Delsarte–Yudin and Cohn–Woo three-point bounds for 13 particles on the sphere S⁴ with the Gaussian core exp(−2.5r²)

N = 13 classical particles lie on the unit sphere in ℝ⁵, and r is the chord between two. The energy E sums exp(−2.5r²) over all 78 pairs, and E₀ is its minimum.

Bounds are rounded outwards (lower ones down, upper ones up). The percentages that pairs and triples leave or close come from the printed bounds.

With t = x·y = 1 − r²/2, a pair has f(t) = exp(5t − 5). The zonal polynomials of S⁴ are P₁ = t, P₂ = (5t² − 1)/4, P₃ = (7t³ − 3t)/4, P₄ = (21t⁴ − 14t² + 1)/8, … By the addition theorem, each structure factor S_k = 1 + (2/13) Σ_pairs P_k(t) is a sum of squares. For h = Σ c_k P_k,
E = 84.5 c₀ − 6.5 h(1) + Σ_pairs (f − h) + 6.5 Σ_(k≥1) c_k S_k,
so E₀ ≥ 84.5 c₀ − 6.5 h(1) if h ≤ f and c₁, c₂, … ≥ 0.

Where should h touch f? The uniform moments are ⟨t^j⟩ = 0, 1/5, 0, 3/35, … If S₁ to S_m vanished, a particle's 12 partners would have Σ t^j = 13⟨t^j⟩ − 1 = −1, 8/5, −1, 4/35, … up to j = m. Rule m, the Gauss or Radau quadrature for these sums, puts w partners at each root t of a polynomial. As f's derivatives are nonnegative, its Hermite interpolant there is an h ≤ f. Each has c_k ≥ 0, and proves E₀ ≥ 6.5 Σ w f. The last column is the rule's own 1 + Σ w P_(m+1)(t), which no real configuration can make negative. All entries are calculated from the unrounded t and w.
m | polynomial | t (w) | f(t) | lower bound | S_(m+1)
1 | 12t + 1 | −1/12 (12) | 0.004442 | 0.346 | −1.9
2 | (t + 1)(55t − 3) | −1 (1.57), 0.055 (10.43) | 4.540×10⁻⁵, 0.008851 | 0.600 | −0.99
3 | 35t² + 20t − 3 | −0.695 (3.03), 0.123 (8.97) | 0.0002088, 0.01249 | 0.7319 | 1.6
At m = 4, the rule has a root outside (−1, 1). Rule 3 has S₅ = 2.1, S₆ = 0.24, S₇ = 0.56, S₈ = 1.3, S₉ = 1.2, and nothing negative up to k = 16, so by duality those degrees add nothing.

For an explicit h of degree 3, round the nodes to −0.7, −0.7, 0.1, 0.1 (doubled where h is tangent). Calculated unrounded and shown to 6 decimals, f's divided differences are
order 0: 0.000203, 0.000203, 0.011109, 0.011109
order 1: 0.001017, 0.013632, 0.055545
order 2: 0.015768, 0.052391
order 3: 0.045779
h = 0.000203 + 0.001017(t + 0.7) + 0.015768(t + 0.7)² + 0.045779(t + 0.7)²(t − 0.1)
= 0.006399 + 0.039115t + 0.075281t² + 0.045779t³
= 0.021455 + 0.058735 P₁ + 0.060225 P₂ + 0.026159 P₃.
Here f − h = (t + 0.7)²(t − 0.1)² f⁽⁴⁾(ξ)/24 ≥ 0, h(1) = 0.166574 and E₀ ≥ 0.730.

Could real particles follow rule 3? Call its shells A, B. The polynomials ℓ_a = Σ ℓ_ak P_k that are 1 on shell a and 0 on the others are 0.1508 − 1.2223 P₁, 0.8492 + 1.2223 P₁. Sums of their products would be uniform averages, so a pair in shell c, at t, would carry 13 Σ ℓ_ak ℓ_bk P_k(t)/n_k − ℓ_a(1)δ_bc − ℓ_b(1)δ_ac triangles with the other sides a and b, where n_k = 1, 5 counts harmonics. The table uses the unrounded t and ℓ.
ab on c | Gram determinant | count
AA on A | −1.119 | −0.26
AB on A | 0.138 | 2.292
BB on A | 0.466 | 6.676
AA on B | 0.138 | 0.775
AB on B | 0.466 | 2.257
BB on B | 0.958 | 5.711
The count is negative for AA on A. About one particle, each of its B partners would see others at azimuthal cosines −0.721 (×2.257), 0.11 (×5.711), so (from the unrounded values) their structure factors on S³ would start 0, 0, 0.32, 1.57, 2.13, 0.04.

For three distinct particles x, y, z let u = x·y, v = x·z, p = y·z − uv and q = (1 − u²)(1 − v²). The zonal polynomials of the azimuths about x become Q₀ = 1, Q₁ = p, Q₂ = (4p² − q)/3, Q₃ = 2p³ − pq, Q₄ = (16p⁴ − 12p²q + q²)/5, Q₅ = (16p⁵ − 16p³q + 3pq²)/3, … Averaged over triples, M_k[i, j] = 11⟨u^i v^j Q_k⟩ + ⟨u^(i+j) (1 − u²)^k⟩ is positive semidefinite, by the same addition theorem, and the Gram determinant requires q ≥ p². A semidefinite program adds this up to total degree D, and interval arithmetic verifies its bound.
D | moments | nearest shells t (w) with w > 0.06, uncertified | lower bound | seconds
6 | 22 | −1 (0.3), −0.64 (2.6), −0.03 (2.3), 0.16 (6.7) | 0.7570 | 0.08
8 | 40 | −0.67 (3), −0.23 (0.9), 0.15 (8) | 0.7877 | 0.3
10 | 66 | −0.8 (0.3), −0.62 (3.2), −0.01 (1.4), 0.17 (7.2) | 0.7890 | 0.8
12 | 101 | −0.81 (0.1), −0.62 (3.5), −0.24 (0.1), 0.06 (0.5), 0.16 (7.8) | 0.7894 | 1.0
14 | 146 | −0.62 (3.7), 0.15 (8.3) | no gain | 13
16 | 203 | −0.62 (3.7), 0.15 (8.3) | no gain | 19

The best of 1000 numerical descents has, numerically, 3 kinds of site (9 + 3 + 1). Its pairs lie at t = −0.724 (×9), −0.682 (×3), −0.560 (×9), −0.099 (×9), 0.123 (×9), 0.154 (×18), 0.157 (×9), 0.197 (×3), 0.234 (×9), where f = 0.0001803, 0.0002231, 0.0004098, 0.004111, 0.01247, 0.01456, 0.01480, 0.01802, 0.02170 (at the unrounded t). Its verified energy gives 0.7894 ≤ E₀ ≤ 0.7999. Pairs alone leave 8.5% of the upper bound. Triples close 36.9% of that at D = 6, 82.1% at D = 8, 84.0% at D = 10, 84.6% at D = 12, 84.6% at D = 14 and 84.6% at D = 16, leaving 1.3%.

At D = 8 the gain over pairs (uncertified) falls to 69% without M₀, 37% without M₁ and 81% without M₂. It stays above 95% without any one of q ≥ p², M₃ and M₄. At D = 14, S₁ to S₅ are 0, 0, 0.28, 1.1, 2.2 in the relaxed optimum (where 0 means under 10⁻⁴) and 0.00032, 0.0037, 0.21, 1.3, 1.9 in the trial. On the trial, the certificate's slack comes from penalized triangles (68%), M₂ (17%), M₁ (6%) and smaller terms (9%). No pair's slack can exceed the gap, so interval bounds on it show that a ground state has every r ≥ 0.16.